Temple's bound for H₅⁴⁺ as a trigonal bipyramid

Nuclei 1–3 (charge 1) are at height z = 0, 1.5 from the z axis, at azimuths 0°, 120° and 240°; nucleus 4 (charge 1) is at (0,0,2.5); nucleus 5 (charge 1) is at (0,0,−2.5). They are held fixed. An electron in ℝ³, at distances r₁, …, r₅ from them, has H = −½Δ − 1/r₁ − … − 1/r₅ in atomic units. We enclose its ground energy E from a trial function's mean ⟨H⟩ and variance σ².

Bounds are rounded outwards (lower ones down, upper ones up), and gaps come from the printed numbers. Each basis's ⟨H⟩ and Eckart's numerator are rounded up, and ρ and Eckart's denominator down.

The point group D₃h makes the sites within {1–3} and {4,5} equivalent. The distances, which the sums use unrounded, are
site | to 1 | to 2 | to 3 | to 4 | to 5 | others' charge/distance, summed | ⟨H⟩ in its 1s orbital
1 | 0 | 2.60 | 2.60 | 2.92 | 2.92 | 1.46 | −1.93
4 | 2.92 | 2.92 | 2.92 | 0 | 5 | 1.23 | −1.72

The ground state has no node, so the group leaves it unchanged, and all trial functions below are invariant too. If ρ is at most the next level of that symmetry, then ⟨(H−E)(H−ρ)⟩ ≥ 0, so E ≥ ⟨H⟩ − σ²/(ρ − ⟨H⟩) once ⟨H⟩ < ρ. Birman–Schwinger with N Sturmian shells on each of the 5 sites and a bounded tail certifies these floors under the first three such levels:
N | lowest | second | third | time
2 | −2.81 | −2.71 | −1.94 | 20 ms
4 | −2.27 | −1.74 | −1.17 | 10 ms
6 | −2.24 | −1.59 | −1.14 | 20 ms
8 | −2.23 | −1.56 | −1.14 | 30 ms
12 | −2.23 | −1.55 | −1.14 | 0.1 s
20 | −2.221 | −1.537 | −1.135 | 3.8 s
So take ρ = −1.54.

As a first trial function u, add up
10e^(−0.5rᵢ²) + 5e^(−3rᵢ²) for i = 1–3;
4e^(−0.5rᵢ²) + 2e^(−3rᵢ²) for i = 4,5.
With T = −½Δ and V = T − H, normalized u has ⟨T⟩ = 0.535, ⟨V⟩ = 2.680, ‖Tu‖² = 0.970, 2⟨Tu,Vu⟩ = 4.132 and ⟨V²⟩ = 8.163. So ⟨H⟩ is in [−2.146, −2.145] and σ² = ‖Hu‖² − ⟨H⟩² ≈ 0.970 − 4.132 + 8.163 − 4.602, from unrounded integrals, is at most 0.399, which gives E ≥ −2.146 − 0.399/0.605 ≥ −2.81.

Now give each site Gaussians with exponents 0.025×2.5ʲ, j = 0–31 for s, 1–10 for p, 1–6 for d and 2–4 for f, and keep their combinations of that symmetry; the interval integrals take 3.8 s. Temple uses the Ritz vector, and Lehmann's bound is Temple's maximized over the basis, which grows in j or in angular momentum, whichever gives the smaller σ². The split is the percentage of σ² within 0.12 of a site, from 0.12 to 1.2, and beyond 1.2 (uncertified).
basis | size | ⟨H⟩ | σ² ≤ | split | Temple | Lehmann | its gap/(−E)
s, j≤3 | 8 | −2.127 | 0.400 | 33/50/17 | −2.81 | −2.71 | 26%
s, j≤6 | 14 | −2.165 | 0.288 | 62/22/16 | −2.63 | −2.53 | 16%
s, j≤10 | 22 | −2.167 | 0.138 | 32/32/36 | −2.39 | −2.34 | 7.8%
sp, j≤10 | 42 | −2.2182 | 0.0421 | 85/6/9 | −2.281 | −2.275 | 2.6%
sp, j≤15 | 52 | −2.2182 | 0.00975 | 39/23/38 | −2.233 | −2.231 | 0.58%
spd, j≤15 | 70 | −2.22004 | 0.00409 | 91/3/6 | −2.2261 | −2.2258 | 0.26%
spd, j≤20 | 80 | −2.220046 | 0.000750 | 51/16/33 | −2.22115 | −2.22104 | 0.045%
spdf, j≤20 | 92 | −2.220116 | 0.000393 | 96/2/2 | −2.22070 | −2.22068 | 0.025%
spdf, j≤25 | 102 | −2.2201162 | 5.54×10⁻⁵ | 72/12/16 | −2.220198 | −2.220191 | 0.0034%
spdf, j≤31 | 114 | −2.2201162 | 1.96×10⁻⁵ | 19/34/47 | −2.220146 | −2.220139 | 0.0010%
In the last row Temple's bound is 1.96×10⁻⁵/0.680 ≈ 2.9×10⁻⁵ under ⟨H⟩, and beats the Sturmian floor −2.221.

Raising the top exponent from 2.3×10⁶ to 2.2×10⁸ divides σ² by 7.1 and lifts Temple's bound by 0.00050, while the unrounded ⟨H⟩ moves by less than 10⁻⁹. A missing cusp costs variance in proportion to (charge × ψ)² at the site. The best ψ has |ψ| = 0.31 at {1–3} and |ψ| = 0.13 at {4,5}, which, counting every site, predicts shares of 90% and 10%; within 0.12 of the sites, the row spdf, j≤20 has 90% and 10%.

Leaving out some of the 114 functions moves the two unrounded bounds as follows:
left out | ⟨H⟩ rises by | Lehmann falls by
j>10 | 5.6×10⁻⁶ | 0.048
exponents up to 0.0625 | 4.6×10⁻⁷ | 1.9×10⁻⁶
p | 0.0023 | 0.012
d | 0.0012 | 0.0041
f | 7.0×10⁻⁵ | 0.00035
those on {1–3} | 0.065 | 0.026
those on {4,5} | 0.0057 | 0.0033

The second level's floor from N = 2, −2.71, is under E itself and can't serve as ρ. With ρ = −1.74 from N = 4, Temple's last gap would be 4.1×10⁻⁵ in place of 2.9×10⁻⁵. Ignoring symmetry, ρ couldn't exceed the first excited level, about −1.758 (uncertified), which would widen the gap at least 1.4-fold. Lehmann's method with two levels under ρ = −1.14 gives E ≥ −2.220130. Its floor for the second level of this symmetry, with the second Ritz value, puts that level in [−1.534809, −1.534743], which is [0.685307, 0.685387] above E. By Eckart's inequality, at most (⟨H⟩ − E)/(ρ − E) ≤ 1.4×10⁻⁵/0.680 ≤ 2.1×10⁻⁵ of the last Ritz vector's squared norm lies outside the true state. Altogether −2.22013 ≤ E ≤ −2.2201162.